How a potential on C3 polarizes the rest of calicene

Calicene, C₈H₆, has the SMILES C1=CC(=C2C=C2)C=C1, whose order numbers its heavy atoms. It is held planar, with these (y, z) in Å and their images under y → −y: C1 (0.73, −2.14), C2 (1.17, −0.85), C3 (0, 0.02), C4 (0, 1.37), C5 (−0.66, 2.64). Hydrogens lie on the outer bisectors, with C–H = 1.09 Å. Ĥ is the Coulomb Hamiltonian of 8 π electrons (46 more are frozen) in 8 orbitals: π₁² π₂² π₃² π₄² of Hartree–Fock (RHF) in cc-pVDZ, and the 4 virtual π combinations closest to the STO-3G space. Its rounded integrals define a finite-basis problem, not the continuum one. Energies are in Eh, with totals counted from E(RHF) = −306.316 Eh. The Fock levels are π₁ −0.542 (30% on C4), π₂ −0.457 (18% each on C1 and C8), π₃ −0.280 (34% on C3), π₄ −0.274 (34% each on C2 and C7), π₅ 0.197 (37% on C4), π₆ 0.234 (50% each on C5 and C6), π₇ 0.398 (34% each on C1 and C8) and π₈ 0.438 (39% on C3). Percentages are uncertified weights of orbitals on atoms and, below, of vectors in excitations i → a of the RHF determinant (only the largest are listed).

ψ is the lowest of 900 ¹A₁ states (in C₂v), with energy E₀. Let O_b be the number of π electrons on atom b, in Löwdin-orthogonalized projections of the valence STO-3G functions. Adding −εO_a to Ĥ, where a is C3, changes ⟨O_b⟩ by εR_b to first order. Bound R_b, first when b is C1. Bounds are rounded outwards. Widths are taken from the printed bounds; other table entries, intermediate steps and diagnostics use unrounded values.

As an exception, the self-response's ratio to the uncoupled one comes from the printed numbers. Its range is rounded outwards.

R_b = 2⟨f|K⁻¹|g⟩, where K = Ĥ − E₀, and f and g are the parts of O_aψ and O_bψ orthogonal to ψ. An untimed diagonalization, then verified, supplies ψ and the gap in K ⪰ Δ for each symmetry in which f has a part:
symmetry | states | lowest state | Δ | f consists of | ‖f‖ | ‖g‖ | ⟨f, g⟩
¹A₁ | 899 | 38% π₄ → π₆ | 0.272 | 48% π₃ → π₈ and 20% π₂ → π₈ | 0.6263 | 0.3678 | 0.0018

For any x and y, with residuals r = f − Kx and s = g − Ky, J = ⟨f, y⟩ + ⟨x, s⟩ is off by ⟨r|K⁻¹|s⟩. As ‖2K⁻¹ − 1/Δ‖ ≤ 1/Δ, R_b lies in 2J + (⟨r, s⟩ ± ‖r‖‖s‖)/Δ (Barnsley–Robinson). With x = y = 0 this is (0.001784 ± 0.6263×0.3678)/0.272 ≈ [−0.85, 0.86]. Taking x = f/ω, with f's mean excitation energy ω = 0.572, and y likewise, gives 0.0188 + (0.004295 ± 0.1448×0.06617)/0.272 ≈ [−0.001, 0.070]. Later rows make J stationary in larger spaces: the span of O_cψ over all atoms c, or excitations of the determinant. Widths are relative to the uncertified R_b = 0.0443.
x and y | dimension | ms | 2J | centre shift | ± | R_b | relative width | R_a
x = y = 0 | 0 | 3 | 0 | 0.007 | 0.847 | [−0.85, 0.86] | 3860% | [0.00, 2.89]
x ∝ f, y ∝ g | 1 | 3 | 0.0188 | 0.0158 | 0.0352 | [−0.001, 0.070] | 160% | [1.37, 1.53]
span of all O_cψ | 4 | 3 | 0.0413 | 0.0018 | 0.0198 | [0.023, 0.063] | 90% | [1.409, 1.504]
singles | 8 | 6 | 0.038 | −0.009 | 0.426 | [−0.40, 0.46] | 1940% | [1.10, 2.44]
up to doubles | 80 | 6 | 0.038 | 0.002 | 0.363 | [−0.33, 0.41] | 1670% | [1.20, 2.32]
up to triples | 288 | 6 | 0.0436 | −0.0004 | 0.0478 | [−0.005, 0.091] | 217% | [1.42, 1.58]
up to quadruples | 610 | 11 | 0.0443 | −0.0007 | 0.0255 | [0.018, 0.070] | 117% | [1.439, 1.516]
up to quintuples | 818 | 19 | 0.04423 | 0.0001 | 0.00119 | [0.0431, 0.0456] | 5.6% | [1.4492, 1.4537]

The 4 vectors made from the correlated ψ give an interval 18 times narrower than the 80 excitations of the determinant.

For all atoms, beside the uncertified sum over uncoupled RHF orbitals:
b | bonds from C3 | ⟨f, g⟩ | uncoupled | x ∝ f, y ∝ g | span of all O_cψ | up to quintuples | first of all the trial spaces to fix the sign
C3 | 0 | 0.3922 | 1.244 | [1.37, 1.53] | [1.409, 1.504] | [1.4492, 1.4537] | x ∝ f, y ∝ g
C2, C7 | 1 | −0.0674 | −0.139 | [−0.249, −0.169] | [−0.230, −0.171] | [−0.2028, −0.2005] | x ∝ f, y ∝ g
C4 | 1 | −0.2219 | −0.739 | [−0.96, −0.77] | [−0.94, −0.82] | [−0.8772, −0.8725] | x ∝ f, y ∝ g
C1, C8 | 2 | 0.0018 | −0.014 | [−0.001, 0.070] | [0.023, 0.063] | [0.0431, 0.0456] | span of all O_cψ
C5, C6 | 2 | −0.0196 | −0.099 | [−0.156, −0.084] | [−0.153, −0.110] | [−0.1320, −0.1300] | x ∝ f, y ∝ g

Alternation of the sign with the number of bonds provably fails at C5. The uncoupled estimate has the wrong sign at C1. By the best bounds on R_a, the self-response is 1.16 to 1.17 times the uncoupled one.